Choosing moments to bound the energy of a 12-site piece of the triangular lattice in the Hubbard model

The sites, with one orbital each, lie on a triangular grid:

     1   2
   3   4       5
 6   7   8   9  10  11
              12

The 18 nearest-neighbour bonds are 1–2, 3–4, 6–7–8–9–10–11, 1–3, 1–4, 2–4, 3–6, 3–7, 4–7, 4–8, 5–9, 5–10, 9–12 and 10–12. The Hamiltonian is H = −Σ tᵢⱼhᵢⱼ + U Σ nᵢ↑nᵢ↓, where hᵢⱼ = Σσ (c†ᵢσ cⱼσ + h.c.) hops along a bond. The hopping tᵢⱼ is 0.5 on 6–7, and 1 on the other bonds, with U = 6.

E₀ is the lowest energy of this finite lattice model with 12 electrons. Which of nine families of constraints raise a lower bound on it most cheaply?

Bounds are rounded outwards (lower ones down, upper ones up). Unless stated otherwise, gaps and percentages come from the printed numbers.

The one-electron levels are −3.400, −2.746, −1.124, −0.832, −0.269, 0, 0.594, 0.797, 1.506, 1.621, 1.754 and 2.100, so 12 free electrons close a shell below a gap of 0.594, at a total of −16.74. With the interaction, the best determinant found, which breaks spin symmetry with |n↑ − n↓| up to 0.95, gives E₀ ≤ −4.473, and a Lanczos vector of spin 0 over 853,776 determinants gives E₀ ≤ −5.465. Their difference, 0.992, serves as the correlation energy.

A ground state makes the matrix ⟨A†B⟩ positive semidefinite for A, B in any list of operators, and has ⟨A†(Σnᵢ − 12)⟩ = 0, so the least ⟨H⟩ under these conditions is a lower bound. The first list has 1, cᵢσ, nᵢ, nᵢ↑nᵢ↓, cᵢ↑cᵢ↓, the spins Sᵢ and their adjoints. Averaging over spin rotations and the symmetry (5↔12) leaves 413 unknown moments, and the bound is −15.872. No state has the optimal moments found. They make site 10 empty, single and double with probabilities p₀ = 0.000, p₁ = 1.000 and p₂ = 0.000, for which Cauchy–Schwarz limits √(⟨h₅,₁₀⟩² + ⟨h₉,₁₀⟩² + ⟨h₁₀,₁₁⟩² + ⟨h₁₀,₁₂⟩²) to √(8p₁)(√p₀ + √p₂) = 0.00, yet they have √(0.779² + 0.573² + 1.516² + 0.779²) = 1.96.

At site 1 the equations of motion are
  [c₁↑, H] = −c₂↑ − c₃↑ − c₄↑ + 6n₁↓c₁↑,
  [n₁↓c₁↑, H] = 6n₁↓c₁↑ − (n₁↓c₂↑ − S⁻₁c₂↓ + c†₂↓c₁↑c₁↓) − (n₁↓c₃↑ − S⁻₁c₃↓ + c†₃↓c₁↑c₁↓) − (n₁↓c₄↑ − S⁻₁c₄↓ + c†₄↓c₁↑c₁↓).
They suggest some of these nine candidates, each taken together with adjoints, spin-rotated images and i ↔ j:
- Hubbard operators: nᵢ↓cᵢ↑ on the 12 sites
- bond hops: c†ᵢσ cⱼσ′ on the 18 bonds
- spin-dressed electrons: Sᶻᵢcⱼ↑ + S⁻ᵢcⱼ↓ on the 18 bonds
- charge-dressed electrons: nᵢcⱼ↑ on the 18 bonds
- electron triples: cᵢ↑cᵢ↓cⱼ↑ on the 18 bonds
- spin-dressed Hubbard operators: Sᶻᵢ(nⱼ↓ − ½)cⱼ↑ + S⁻ᵢ(nⱼ↑ − ½)cⱼ↓ on the 18 bonds
- distant spin dressings: Sᶻᵢcₖ↑ + S⁻ᵢcₖ↓ on the 18 pairs i, k two bonds apart
- two-site density matrices: ρ ⪰ 0 on the 18 bonds
- three-site density matrices: ρ ⪰ 0 on the 30 connected triples

Each round tries every candidate left. The table gives the share of the remaining gap that it closes, and in brackets the moments that it adds. Of those that close at least 2% and a third of the round's largest share, the best per added moment is kept. A row ends when its family is kept. We stop after four rounds. Figures for sets whose bounds aren't printed use unrounded values.

candidate | round 1 | round 2 | round 3 | round 4
Hubbard operators | 77% (167) | 63% (119)
bond hops | 78% (878) | 65% (846) | 22% (846) | 8% (749)
spin-dressed electrons | 0% (793) | 29% (745) | 62% (1001)
charge-dressed electrons | 61% (773) | 36% (725) | 18% (981) | 10% (1637)
electron triples | 0% (619) | 7% (587) | 1% (587) | 0.3% (548)
spin-dressed Hubbard operators | 0% (873) | 8% (825) | 35% (1001) | 33% (1593)
distant spin dressings | 0% (759) | 15% (759) | 18% (978) | 43% (1703)
two-site density matrices | 39% (48)
three-site density matrices | 73% (1879) | 56% (1831) | 37% (1784) | 31% (1471)

round | added | moments | largest block | seconds for the kept set | E₀ ≥ | gap/correlation energy
1 | two-site density matrices | 461 | 22 | 0.2 | −11.834 | 642%
2 | Hubbard operators | 580 | 22 | 0.4 | −7.834 | 239%
3 | spin-dressed electrons | 1581 | 54 | 1.8 | −6.356 | 90%
4 | distant spin dressings | 3284 | 85 | 11 | −5.975 | 51%

The spin-dressed electrons work together with the two-site density matrices: they raise the bound by under 0.001 in round 1, but by 1.852 in round 2. Once the Hubbard operators are in, the gain from bond hops falls from 4.169 to 0.521. Leaving one family out of the final set multiplies its gap by 1.00 (two-site density matrices), 8.1 (Hubbard operators), 3.8 (spin-dressed electrons) and 1.75 (distant spin dressings).

Here are some uncertified moments of the optima found, beside the symmetry-averaged trial state's. Some spin correlations are left out.

moment | round 1 | round 2 | round 4 | trial state
⟨n₁⟩ | 0.995 | 0.996 | 0.996 | 1.017
⟨n₂⟩ | 1.002 | 1.009 | 1.007 | 0.993
⟨n₃⟩ | 0.998 | 1.001 | 0.994 | 0.974
⟨n₄⟩ | 0.989 | 0.981 | 0.978 | 1.020
⟨n₅⟩ | 1.008 | 1.004 | 0.994 | 0.982
⟨n₁↑n₁↓⟩ | 0.049 | 0.063 | 0.069 | 0.064
⟨n₂↑n₂↓⟩ | 0.053 | 0.052 | 0.058 | 0.057
⟨n₃↑n₃↓⟩ | 0.051 | 0.079 | 0.082 | 0.073
⟨n₄↑n₄↓⟩ | 0.046 | 0.075 | 0.085 | 0.089
⟨n₅↑n₅↓⟩ | 0.049 | 0.043 | 0.045 | 0.038
⟨h₁₂⟩ | 0.834 | 0.816 | 0.706 | 0.551
⟨h₁₃⟩ | 1.103 | 0.724 | 0.633 | 0.664
⟨h₁₄⟩ | 0.614 | 0.596 | 0.542 | 0.199
⟨h₂₄⟩ | 1.002 | 0.692 | 0.655 | 0.926
⟨h₃₄⟩ | 0.695 | 0.473 | 0.352 | 0.300
⟨S₁·S₂⟩ | – | – | −0.337 | −0.210
⟨S₁·S₃⟩ | – | – | −0.178 | −0.274
⟨S₁·S₄⟩ | – | – | −0.110 | 0.106
⟨S₂·S₄⟩ | – | – | −0.271 | −0.480

The mean occupations per one-electron orbital, each rounded on its own, are:

level | round 1 | round 2 | round 4 | trial state
−3.400 | 1.963 | 1.919 | 1.795 | 1.767
−2.746 | 1.991 | 1.884 | 1.749 | 1.715
−1.124 | 1.978 | 1.661 | 1.585 | 1.489
−0.832 | 1.922 | 1.585 | 1.569 | 1.493
−0.269 | 1.621 | 1.232 | 1.314 | 1.302
0.000 | 1.281 | 1.110 | 1.046 | 1.000
0.594 | 0.726 | 0.746 | 0.772 | 0.764
0.797 | 0.398 | 0.668 | 0.701 | 0.646
1.506 | 0.044 | 0.404 | 0.458 | 0.719
1.621 | 0.058 | 0.300 | 0.377 | 0.467
1.754 | 0.013 | 0.275 | 0.347 | 0.354
2.100 | 0.007 | 0.216 | 0.287 | 0.284

With the multipliers checked in interval arithmetic, the families kept give −5.975 ≤ E₀ ≤ −5.465. For other values of U, here is the bracket with the first list and Hubbard operators, and the share of it that one more family closes. Families that would need 1800 moments or more in the original model are left out.

U | −8 | −2 | 1 | 2 | 4 | 8 | 16
E₀ ≤ | −53.098 | −23.990 | −13.736 | −11.168 | −7.552 | −4.287 | −2.266
E₀ ≥ | −54.669 | −24.460 | −13.995 | −12.122 | −9.579 | −6.619 | −3.940
bond hops | 8% | 8% | 19% | 12% | 16% | 20% | 20%
spin-dressed electrons | 16% | 32% | 71% | 58% | 59% | 68% | 77%
charge-dressed electrons | 46% | 40% | 29% | 18% | 17% | 18% | 17%
electron triples | 0% | 0% | 0% | 0% | 0% | 0% | 0%
spin-dressed Hubbard operators | 15% | 21% | 15% | 13% | 20% | 35% | 66%
distant spin dressings | 3% | 22% | 47% | 29% | 19% | 15% | 9%
two-site density matrices | 1% | 1% | 1% | 1% | 1% | 2% | 5%